A ladder of bounds on the lowest ¹A₁, ³B₂ and ¹B₂ levels of Li₂⁴⁺ beside a charge −1/2 (isosceles triangle with apex angle 90°, R = 0.6 bohr)

Two electrons move in the continuum around fixed point charges: Li(1) and Li(2) are each a distance R from X, at an angle of 90°, where R = 0.6. In atomic units Ĥ = h₁ + h₂ + 1/r₁₂, with h = −∇²/2 − 3/r_Li(1) + (1/2)/r_X − 3/r_Li(2). Energies omit the Coulomb energy among the centres, −2·(3/2)/0.6 + 9/0.8485 ≈ 5.607. The point group is C2v, with Li(1) at (0, 0.42, −0.03), X at (0, 0, 0.39) and Li(2) at (0, −0.42, −0.03). In each of the sectors ¹A₁ (totally symmetric), ³B₂ (transforming like y) and ¹B₂, the levels are E₀ ≤ E₁ ≤ …, with each multiplet counted once. Enclose E₀.

Bounds are rounded outwards (lower ones and ρ down, upper ones up). Percentage gaps come from the printed numbers.

The simplest bound drops the negative charge, which only repels the electrons, and unites the other centres. With the hydrogen-like g_A = −∇²/2 − 6/r_A, h ≥ (1/2)g_Li(1) + (1/2)g_Li(2), so dropping the electrons' own repulsion and filling each g's shells gives at least −36 for singlets (1s²) and −22.5 for triplets (1s 2s). The states of h below −1.22 are counted by the eigenvalues above 1 of its Birman–Schwinger kernel. Expanding that in 1518 Sturmians, with a bound on the rest, shows that eigenvalue number 15 is at most 0.937, so there are only 14: 7×a₁ + 3×b₂ + 3×b₁ + a₂. Gaussian orbitals |i⟩ approximate those, and 2×b₂ + 3×a₁ + a₂ + b₁ more allow for correlation. Bounds on their residuals prove h ≥ Σ eᵢ|i⟩⟨i| − 1.22(1 − P), where P projects on all 21. These are the main ones used below, with their radius about the centre of |charge|, their mean inverse distance from each kind of centre (which shows where they sit) and their e:

orbital | √⟨r²⟩ | ⟨1/r_Li(1)⟩ | ⟨1/r_X⟩ | e
1a₁ | 0.605 | 2.23 | 1.68 | −8.008
1b₂ | 0.774 | 2.14 | 1.35 | −5.558
2a₁ | 1.25 | 0.98 | 1.08 | −3.064
3a₁ | 1.7 | 0.81 | 0.76 | −2.637
2b₂ | 2.1 | 0.72 | 0.59 | −1.996
3b₂ | 2.0 | 0.64 | 0.63 | −1.726

¹A₁ has 10·11/2 (a₁⊗a₁) + 5·6/2 (b₂⊗b₂) + 4·5/2 (b₁⊗b₁) + 2·3/2 (a₂⊗a₂) = 83 configurations. ³B₂ has 10·5 (a₁⊗b₂) + 4·2 (b₁⊗a₂) = 58 configurations. ¹B₂ has 10·5 (a₁⊗b₂) + 4·2 (b₁⊗a₂) = 58 configurations. Without repulsion a configuration has its bare energy, the sum of its e. A state with an electron outside P is only known to lie above −8.008 − 1.22 = −9.228, a ceiling on every bound from these orbitals. Bazley's projection restores part of the repulsion: by Cauchy–Schwarz, 1/r₁₂ is at least the operator that is (Q r₁₂ Q)⁻¹ on a set Q of configurations and 0 elsewhere, so that replacement lowers every level.

Alone in Q, a configuration is lifted by 1/⟨r₁₂⟩, which is less than its true ⟨1/r₁₂⟩, while the others stay at their bare energies. The lowest few are:

sector | configuration | bare | ⟨r₁₂⟩ | bare + 1/⟨r₁₂⟩ | ⟨1/r₁₂⟩
¹A₁ | (1a₁)² | −8.008 − 8.008 = −16.016 | 0.7736 | −14.72 | 1.71
¹A₁ | (1b₂)² | −5.558 − 5.558 = −11.116 | 0.9757 | −10.09 | 1.48
¹A₁ | 1a₁ 2a₁ | −8.008 − 3.064 = −11.072 | 1.216 | −10.25 | 1.06
¹A₁ | 1a₁ 3a₁ | −8.008 − 2.637 = −10.645 | 1.652 | −10.04 | 0.823
³B₂ | 1a₁ 1b₂ | −8.008 − 5.558 = −13.566 | 1.091 | −12.65 | 1.04
³B₂ | 1a₁ 2b₂ | −8.008 − 1.996 = −10.004 | 2.041 | −9.51 | 0.587
³B₂ | 1a₁ 3b₂ | −8.008 − 1.726 = −9.734 | 1.933 | −9.22 | 0.617
³B₂ | 1b₂ 2a₁ | −5.558 − 3.064 = −8.622 | 1.366 | −7.89 | 0.865
¹B₂ | 1a₁ 1b₂ | −8.008 − 5.558 = −13.566 | 0.6830 | −12.10 | 2.01
¹B₂ | 1a₁ 2b₂ | −8.008 − 1.996 = −10.004 | 2.032 | −9.51 | 0.666
¹B₂ | 1a₁ 3b₂ | −8.008 − 1.726 = −9.734 | 1.927 | −9.22 | 0.641
¹B₂ | 1b₂ 2a₁ | −5.558 − 3.064 = −8.622 | 1.347 | −7.88 | 0.951

With Q made of all configurations of the lowest orbitals (10 s in all), each sector's first two levels are bounded as follows:

orbitals | size of Q in ¹A₁ | E₀ ≥ | E₁ ≥ | size of Q in ³B₂ | E₀ ≥ | E₁ ≥ | size of Q in ¹B₂ | E₀ ≥ | E₁ ≥
1 | 1 | −14.724 | −11.116 | 0 | −13.566 | −10.004 | 0 | −13.566 | −10.004
2 | 2 | −14.666 | −11.072 | 1 | −12.650 | −10.004 | 1 | −12.102 | −10.004
3 | 3 | −14.661 | −11.072 | 1 | −12.650 | −10.004 | 1 | −12.102 | −10.004
4 | 5 | −14.657 | −10.645 | 2 | −12.650 | −10.004 | 2 | −12.102 | −10.004
6 | 10 | −14.623 | −10.251 | 6 | −12.629 | −9.734 | 6 | −12.061 | −9.734
9 | 18 | −14.622 | −10.242 | 13 | −12.624 | −9.500 | 13 | −12.051 | −9.478
14 | 41 | −14.612 | −10.213 | 24 | −12.620 | −9.500 | 24 | −12.050 | −9.478
17 | 55 | −14.587 | −10.211 | 38 | −12.575 | −9.466 | 38 | −11.940 | −9.430
21 | 83 | −14.508 | −10.154 | 58 | −12.562 | −9.464 | 58 | −11.872 | −9.422

For a normalized ψ of K symmetrized correlated Gaussians, λ = ⟨Ĥ⟩ is an upper bound and r = (Ĥ − λ)ψ is the residual. If λ < ρ ≤ E₁, then (Ĥ − E₀)(Ĥ − ρ) ≥ 0, which gives Temple's E₀ ≥ λ − ‖r‖²/(ρ − λ). Even with half its kinetic energy, h is certified to stay above −12.6. So with T the electrons' kinetic energy and any s > 0, Ĥ + c ≥ (T + s)/2 for c = 25.2 + s/2. Dividing the product by Ĥ + c discounts the residual's short wavelengths, and gives the weighted bound E₀ ≥ λ − μ(ρ + c)/(ρ − λ) for a certified μ ≥ 2⟨r|(T + s)⁻¹|r⟩. Both norms are rounded up far enough to cover the rounding of λ.

¹A₁ has ρ = −10.154, s = 5 and c = 27.7:

K | λ | ‖r‖² | μ | Temple's bound | weighted bound | seconds
4 | −14.339 | 30.2 | 0.172 | −21.56 | −15.061 | 0.08
8 | −14.393 | 20.5 | 0.0532 | −19.23 | −14.614 | 0.2
16 | −14.4120 | 10.5 | 0.0108 | −16.88 | −14.4566 | 0.5
32 | −14.41572 | 3.50 | 0.00141 | −15.237 | −14.42153 | 1.1
64 | −14.416220 | 1.65 | 0.000123 | −14.804 | −14.416727 | 3.4
128 | −14.4162604 | 0.725 | 1.57×10⁻⁵ | −14.587 | −14.4163251 | 12
256 | −14.41626531 | 0.372 | 2.08×10⁻⁶ | −14.5036 | −14.41627388 | 46

In the last row ρ − λ = 4.26226531, so the weighted bound subtracts 2.08×10⁻⁶·17.546/4.26226531 ≤ 0.00000857.

³B₂ has ρ = −9.464, s = 5 and c = 27.7:

K | λ | ‖r‖² | μ | Temple's bound | weighted bound | seconds
4 | −12.451 | 32.4 | 0.179 | −23.3 | −13.544 | 0.1
8 | −12.521 | 14.6 | 0.0410 | −17.30 | −12.766 | 0.2
16 | −12.5380 | 9.94 | 0.00721 | −15.78 | −12.5808 | 0.5
32 | −12.54065 | 4.96 | 0.000999 | −14.16 | −12.54658 | 1.3
64 | −12.540997 | 1.49 | 8.94×10⁻⁵ | −13.026 | −12.541527 | 4.1
128 | −12.5410269 | 0.590 | 1.03×10⁻⁵ | −12.733 | −12.5410880 | 13
256 | −12.5410297 | 0.425 | 2.88×10⁻⁶ | −12.680 | −12.5410468 | 43

In the last row ρ − λ = 3.0770297, so the weighted bound subtracts 2.88×10⁻⁶·18.236/3.0770297 ≤ 0.0000171.

¹B₂ has ρ = −9.422, s = 5 and c = 27.7:

K | λ | ‖r‖² | μ | Temple's bound | weighted bound | seconds
4 | −11.612 | 30.8 | 0.196 | −25.7 | −13.248 | 0.08
8 | −11.679 | 17.7 | 0.0720 | −19.53 | −12.263 | 0.2
16 | −11.707 | 9.77 | 0.0132 | −15.99 | −11.813 | 0.4
32 | −11.7127 | 5.45 | 0.00184 | −14.10 | −11.7274 | 1.0
64 | −11.71346 | 1.95 | 0.000193 | −12.565 | −11.71500 | 3.2
128 | −11.713528 | 0.672 | 2.56×10⁻⁵ | −12.007 | −11.713733 | 11
256 | −11.7135363 | 0.357 | 3.80×10⁻⁶ | −11.870 | −11.7135667 | 43

In the last row ρ − λ = 2.2915363, so the weighted bound subtracts 3.80×10⁻⁶·18.278/2.2915363 ≤ 0.0000304.

Here are the lower bounds together. In brackets is each one's gap to the best upper bound, relative to the ionization energy (the ion's ground energy, from a separate trial function, less this level's upper bound: −8.007 + 14.416 = 6.409 for ¹A₁, −8.007 + 12.541 = 4.534 for ³B₂, −8.007 + 11.713 = 3.706 for ¹B₂).

method | ¹A₁ | ³B₂ | ¹B₂
united positive centres | −36 (337%) | −22.5 (220%) | −36 (655%)
bare | −16.016 (25%) | −13.566 (23%) | −13.566 (50%)
Bazley, one configuration | −14.724 (4.8%) | −12.650 (2.4%) | −12.102 (10%)
Bazley, 21 orbitals | −14.508 (1.4%) | −12.562 (0.46%) | −11.872 (4.3%)
Temple | −14.5036 (1.4%) | −12.680 (3.1%) | −11.870 (4.2%)
weighted | −14.41627388 (0.00013%) | −12.5410468 (0.00038%) | −11.7135667 (0.00082%)
E₀ ∈ | [−14.41627388, −14.41626531] | [−12.5410468, −12.5410297] | [−11.7135667, −11.7135363]

³B₂ − ¹A₁ is in [1.87521851, 1.87524418], and the first row whose bound on ³B₂ proves that order is "bare". ¹B₂ − ¹A₁ is in [2.70269861, 2.70273758], and the first row whose bound on ¹B₂ proves that order is "bare". The lowest triplet is ³B₂, as the same methods give ³B₁ ≥ −10.313, ³A₁ ≥ −10.250 and at least −9.228 in every other sector. The last trial functions have these means, which are not bounds (Σ runs over the electrons, and equivalent centres are averaged):

state | kinetic energy | r₁₂ | 1/r₁₂ | Σ1/r_Li(1) | Σ1/r_X
¹A₁ | 8.400 | 0.862 | 1.492 | 4.325 | 3.281
³B₂ | 10.625 | 1.13 | 1.002 | 4.276 | 2.975
¹B₂ | 9.329 | 0.807 | 1.694 | 4.033 | 2.926